Moments of a positive wave function for a sextic potential in three dimensions

(a) A particle in three dimensions has H = −∇² + V with V = r⁶ + 2r⁴ + 2r² (ħ²/2m = 1). E₀ is its lowest energy with angular momentum ℓ = 1. Enclose E₀ by the method of Handy and Bessis, with no trial state.
(b) As in (a), with ℓ = 2.
(c) As in (a), with ℓ = 3.

Bounds are rounded outwards (lower ones down, upper ones up). Gaps and percentages come from the rounded numbers as printed.

(a) Writing ψ = rYf(r), with Y a spherical harmonic, makes f a radial function in 5 dimensions, with ∇²f = f″ + 4f′/r and weight r⁴.

The lowest eigenfunction f is positive, so μₙ = (r²ⁿ e^(−r⁴/4 − r²/2), f) are moments of a positive measure; set μ₀ = 1. Moving H onto the test function gives Eμₙ = (H(r²ⁿ e^(−r⁴/4 − r²/2)), f), which fixes each next moment.

Eμ₀ = 5μ₀ + 8μ₁ gives μ₁ = (E − 5)/8. Now μ₁ ≥ 0, that is E ≥ 5.

Eμ₁ = −10μ₀ + 9μ₁ + 12μ₂ gives μ₂ = (E² − 14E + 125)/96. By Cauchy–Schwarz, μ₀μ₂ − μ₁² ≥ 0, that is −E² + 2E + 175 ≥ 0. Its real zeros are near −12.3 and 14.266. It is negative for E ≥ 14.3, so E₀ < 14.3.

Eμ₂ = −28μ₁ + 13μ₂ + 16μ₃ gives μ₃ = (E³ − 27E² + 643E − 3305)/1536. By Cauchy–Schwarz, μ₁μ₃ − μ₂² ≥ 0, that is −E⁴ + 16E³ + 550E² − 5560E − 12925 ≥ 0. Its real zeros are near −21.1, −1.97, 11.125 and 28.0. It is negative on [5, 11.1], so E₀ > 11.1.

So 11.1 ≤ E₀ ≤ 14.3, a gap of 26% of the height above the bottom of the well. Numerically (uncertified) E₀ ≈ 12.32. On the same scale the lower bounds 5.0 and 11.1 miss it by 59% and 9.9%, and the upper by 16%.

(b) Writing ψ = r²Yf(r), with Y a spherical harmonic, makes f a radial function in 7 dimensions, with ∇²f = f″ + 6f′/r and weight r⁶.

Eμ₀ = 7μ₀ + 10μ₁ gives μ₁ = (E − 7)/10. Now μ₁ ≥ 0, that is E ≥ 7.

Eμ₁ = −14μ₀ + 11μ₁ + 14μ₂ gives μ₂ = (E² − 18E + 217)/140. By Cauchy–Schwarz, μ₀μ₂ − μ₁² ≥ 0, that is −E² + 4E + 371 ≥ 0. Its real zeros are near −17.4 and 21.365. It is negative for E ≥ 21.4, so E₀ < 21.4.

Eμ₂ = −36μ₁ + 15μ₂ + 18μ₃ gives μ₃ = (E³ − 33E² + 991E − 6783)/2520. By Cauchy–Schwarz, μ₁μ₃ − μ₂² ≥ 0, that is −E⁴ + 22E³ + 866E² − 12866E − 45717 ≥ 0. Its real zeros are near −26.5, −3.00, 16.342 and 35.2. It is negative on [7, 16.3], so E₀ > 16.3.

So 16.3 ≤ E₀ ≤ 21.4, a gap of 27% of the height above the bottom of the well. Numerically (uncertified) E₀ ≈ 18.63. On the same scale the lower bounds 7.0 and 16.3 miss it by 62% and 13%, and the upper by 15%.

(c) Writing ψ = r³Yf(r), with Y a spherical harmonic, makes f a radial function in 9 dimensions, with ∇²f = f″ + 8f′/r and weight r⁸.

Eμ₀ = 9μ₀ + 12μ₁ gives μ₁ = (E − 9)/12. Now μ₁ ≥ 0, that is E ≥ 9.

Eμ₁ = −18μ₀ + 13μ₁ + 16μ₂ gives μ₂ = (E² − 22E + 333)/192. By Cauchy–Schwarz, μ₀μ₂ − μ₁² ≥ 0, that is −E² + 6E + 675 ≥ 0. Its real zeros are near −23.2 and 29.153. It is negative for E ≥ 29.2, so E₀ < 29.2.

Eμ₂ = −44μ₁ + 17μ₂ + 20μ₃ gives μ₃ = (E³ − 39E² + 1411E − 11997)/3840. By Cauchy–Schwarz, μ₁μ₃ − μ₂² ≥ 0, that is −E⁴ + 28E³ + 1298E² − 25524E − 122553 ≥ 0. Its real zeros are near −32.5, −4.05, 21.728 and 42.8. It is negative on [9, 21.7], so E₀ > 21.7.

So 21.7 ≤ E₀ ≤ 29.2, a gap of 29% of the height above the bottom of the well. Numerically (uncertified) E₀ ≈ 25.57. On the same scale the lower bounds 9.0 and 21.7 miss it by 65% and 15%, and the upper by 14%.